Ising model on the tetragonal lattice of chains, with J₁, J₂, J₃′, J₄, J₅ and J₅′

The infinite tetragonal lattice of chains consists of the integer points (x, y, z), with metric R² = 3x² + 3y² + z². Each site has a spin σ = ±1, and H = Σ J σᵢσⱼ, counting each pair once, with couplings labelled by symmetry class.

class | R² | example | pairs per site
1 | 1 | (0,0,0) to (0,0,1) | 1
2 | 3 | (0,0,0) to (1,0,0) | 2
3′ | 4 | (0,0,0) to (0,0,2), Δz = ±2 | 1
4 | 6 | (0,0,0) to (1,1,0) | 2
5 | 7 | (0,0,0) to (1,0,2), Δz = ±2 | 4
5′ | 7 | (0,0,0) to (1,1,1), Δz = ±1 | 4

Bound the ground-state energy per site, E₀, for (J₁, J₂, J₃′, J₄, J₅, J₅′) = (−6, −4, 2, 2, 2, −1), (−3, 1, −1, 1, 1, 1), (6, 1, 1, 1, −1, −1), (−5, 2, 3, −1, −2, −2) and (−8, 3, 1, −1, −1, −1).

With spatial averages C = ⟨σᵢσⱼ⟩, the energy per site is E = J₁C₁ + 2J₂C₂ + J₃′C₃′ + 2J₄C₄ + 4J₅C₅ + 4J₅′C₅′. An inequality that holds in every state of a small cluster can be averaged over all the cluster's symmetry images. That makes it a linear constraint on these moments in any configuration, periodic or not. Below, a, b, c, … are the values on a cluster's sites, in order, and brackets give the classes of their pairs. Each step adds a constraint that the last optimum violates, and minimizes E again. The steps were picked from a wider search, with the final certificate known.

For (−6, −4, 2, 2, 2, −1), E = −6C₁ − 8C₂ + 2C₃′ + 4C₄ + 8C₅ − 4C₅′. Term by term, E ≥ −32 at the moments (C₁, C₂, C₃′, C₄, C₅, C₅′) = (1, 1, −1, −1, −1, 1).
On the right triangle a (0,0,0), b (1,0,0), c (0,1,0) [ab, ac in class 2; bc in 4], ⟨(b+c−a)²⟩ = 3 − 4C₂ + 2C₄ ≥ 1, as the sum is odd, so L₁ = 1 − 2C₂ + C₄ ≥ 0. It was −2 at the last optimum; now linear programming gives E ≥ −24 at (1, 1, −1, 1, −1, 1).
On the straight row a (0,0,0), b (0,0,1), c (0,0,2) [ab, bc in 1; ac in 3′], (a−b+c)² ≥ 1 gives L₂ = 1 − 2C₁ + C₃′ ≥ 0. It was −2; now E ≥ −20 at (1, 1, 1, 1, −1, 1).
On (0,0,0), (1,0,0), (0,0,2) [ab in 2; ac in 3′; bc in 5], (b+c−a)² ≥ 1 gives L₃ = 1 − C₂ − C₃′ + C₅ ≥ 0. It was −2; now E ≥ −19 at (1/2, 0, 0, −1, −1, 1).
On (0,0,0), (1,1,1), (0,0,2) [ac in 3′; ab, bc in 5′], (a−b+c)² ≥ 1 gives L₄ = 1 + C₃′ − 2C₅′ ≥ 0. It was −1; now E ≥ −17 at (1/2, 0, 0, −1, −1, 1/2).
On (1,0,0), (0,1,0), (0,0,2) [ab in 4; ac, bc in 5], (a+b+c)² ≥ 1 gives L₅ = 1 + C₄ + 2C₅ ≥ 0. It was −2; now E ≥ −14 at (0, 1, −1, 1, −1, 0).
The certificate is E + 14 = (5/2)L₁ + 3L₂ + 3L₃ + 2L₄ + (3/2)L₅ + 2(1 + C₅), in which no term is negative. From above, a search of periodic cells suggests σ = −1 only where z ≡ 0, 1 mod 4 (4-site cell). Per cell 2 of 4, 0 of 8, 4 of 4, 0 of 8, 16 of 16 and 8 of 16 pairs are antiparallel, which matches the optimum, so E₀ = −14.
Relative to the ordering energy (a uniformly random configuration’s energy minus this one’s), 14, the gap went 129%, 71%, 43%, 36%, 21%, 0, and dropping one constraint reopens it to 21% (L₁), 43% (L₂), 43% (L₃), 29% (L₄) or 21% (L₅). For general couplings the multipliers are (J₁ − 4J₂ + 2J₃′ + 4J₅′)/4 on L₁, −J₁/2 on L₂, (−J₁ − 2J₃′ − 4J₅′)/2 on L₃, −2J₅′ on L₄, (4J₂ + 8J₄ − J₁ − 2J₃′ − 4J₅′)/4 on L₅ and J₁ − 2J₂ + 2J₃′ − 4J₄ + 4J₅ + 4J₅′ on (1 + C₅). Varying J₅′ alone, the proof holds for −3/2 ≤ J₅′ ≤ 0.

For (−3, 1, −1, 1, 1, 1), E = −3C₁ + 2C₂ − C₃′ + 2C₄ + 4C₅ + 4C₅′. With L₁ to L₅, E ≥ −12 at (1, −1, 1, −1, 0, −1).
On the sites of L₃, (a+b−c)² ≥ 1 gives L₆ = 1 + C₂ − C₃′ − C₅ ≥ 0. It was −1, but (1, −1, 1, 1, −1, −1) still reaches −12.
On (0,0,0), (1,1,0), (0,0,1) [ac in 1; ab in 4; bc in 5′], (b+c−a)² ≥ 1 gives L₇ = 1 − C₁ − C₄ + C₅′ ≥ 0. It was −2; now E ≥ −10 at (1, 0, 1, −1, 0, −1).
The certificate is E + 10 = L₂ + 3L₅ + 2L₆ + L₇ + 3(1 + C₅′). Take σ = −1 only where y ≡ 0 mod 2 (2-site cell). Per cell 0 of 2, 2 of 4, 0 of 2, 4 of 4, 4 of 8 and 8 of 8 pairs are antiparallel, which matches the optimum, so E₀ = −10.
Relative to the ordering energy, 10, the gap went 20%, 20%, 0, and dropping one constraint reopens it to 10% (L₂), 60% (L₅), 20% (L₆) or 20% (L₇). The simpler choice of σ = +1 everywhere has moments (1, 1, 1, 1, 1, 1), so the certificate's nonzero terms are L₅ = 4 and 1 + C₅′ = 2, and it lies 3·4 + 3·2 = 18 above the lower bound.

For (6, 1, 1, 1, −1, −1), E = 6C₁ + 2C₂ + C₃′ + 2C₄ − 4C₅ − 4C₅′. With L₁ to L₇, E ≥ −15 at (−1, −1, −1, −1, 1, 0).
On the sites of L₅, (a+b−c)² ≥ 1 gives L₈ = 1 + C₄ − 2C₅ ≥ 0. It was −2; now E ≥ −12 at (−1, −1, 0, −1, 0, 1/2).
On the sites of L₁, (a+b+c)² ≥ 1 gives L₉ = 1 + 2C₂ + C₄ ≥ 0. It was −2; now E ≥ −11 at (−1, −1, −1, 1, 1, 0).
The certificate is E + 11 = 2L₄ + L₆ + (3/2)L₈ + (1/2)L₉ + 6(1 + C₁). Take σ = −1 only where y + z ≡ 0 mod 2 (2-site cell). Per cell 2 of 2, 2 of 4, 0 of 2, 4 of 4, 4 of 8 and 0 of 8 pairs are antiparallel, and the moments are (−1, 0, 1, −1, 0, 1), so E₀ = −11.
Relative to the ordering energy, 11, the gap went 36%, 9.1%, 0, and dropping one constraint reopens it to 36% (L₄), 18% (L₆), 27% (L₈) or 9.1% (L₉). The simpler choice of σ = +1 everywhere has moments (1, 1, 1, 1, 1, 1), so the certificate's nonzero terms are L₉ = 4 and 1 + C₁ = 2, and it lies (1/2)·4 + 6·2 = 14 above the lower bound.

For (−5, 2, 3, −1, −2, −2), E = −5C₁ + 4C₂ + 3C₃′ − 2C₄ − 8C₅ − 8C₅′. With L₁ to L₉, E ≥ −17 at (0, −1, −1, 1, 1, 0).
The certificate is E + 17 = (5/2)L₂ + 4L₄ + (7/2)L₆ + (1/2)(1 + C₂) + 2(1 − C₄) + (9/2)(1 − C₅). Take σ = −1 only where 2x + 2y + z ≡ 0, 1 mod 4 (4-site cell). Per cell 2 of 4, 8 of 8, 4 of 4, 0 of 8, 0 of 16 and 8 of 16 pairs are antiparallel, which matches the optimum, so E₀ = −17.
Relative to the ordering energy, 17, dropping one constraint reopens the gap to 2.0% (L₂), 47% (L₄) or 41% (L₆). As C₁ = −(1/2)L₂ − (1/2)L₆ + (1/2)(1 + C₂) + (1/2)(1 − C₅), any configuration within ε of E₀ has −(1/5)ε ≤ C₁ ≤ ε.

For (−8, 3, 1, −1, −1, −1), E = −8C₁ + 6C₂ + C₃′ − 2C₄ − 4C₅ − 4C₅′. With L₁ to L₉, E ≥ −15 at (1, −1, 1, 1, −1, 1).
The certificate is E + 15 = 4L₂ + L₄ + 4L₆ + 2(1 + C₂) + 2(1 − C₄) + 2(1 − C₅′). Take σ = −1 only where x + y ≡ 0 mod 2 (2-site cell). Per cell 0 of 2, 4 of 4, 0 of 2, 0 of 4, 8 of 8 and 0 of 8 pairs are antiparallel, which matches the optimum, so E₀ = −15.
Relative to the ordering energy, 15, dropping one constraint reopens the gap to 13% (L₂), 13% (L₄) or 53% (L₆). For general couplings the multipliers are −J₁/2 on L₂, (J₁ + 2J₃′ − 8J₅)/2 on L₄, −4J₅ on L₆, 2J₂ + 4J₅ on (1 + C₂), −2J₄ on (1 − C₄) and 8J₅ − J₁ − 2J₃′ − 4J₅′ on (1 − C₅′). Varying J₂ alone, the proof holds for J₂ ≥ 2. Below 2 the structure is beaten by σ = +1 everywhere, with moments (1, 1, 1, 1, 1, 1).

The searches whose results were kept took 0.02 s, with candidate clusters and inequalities already listed.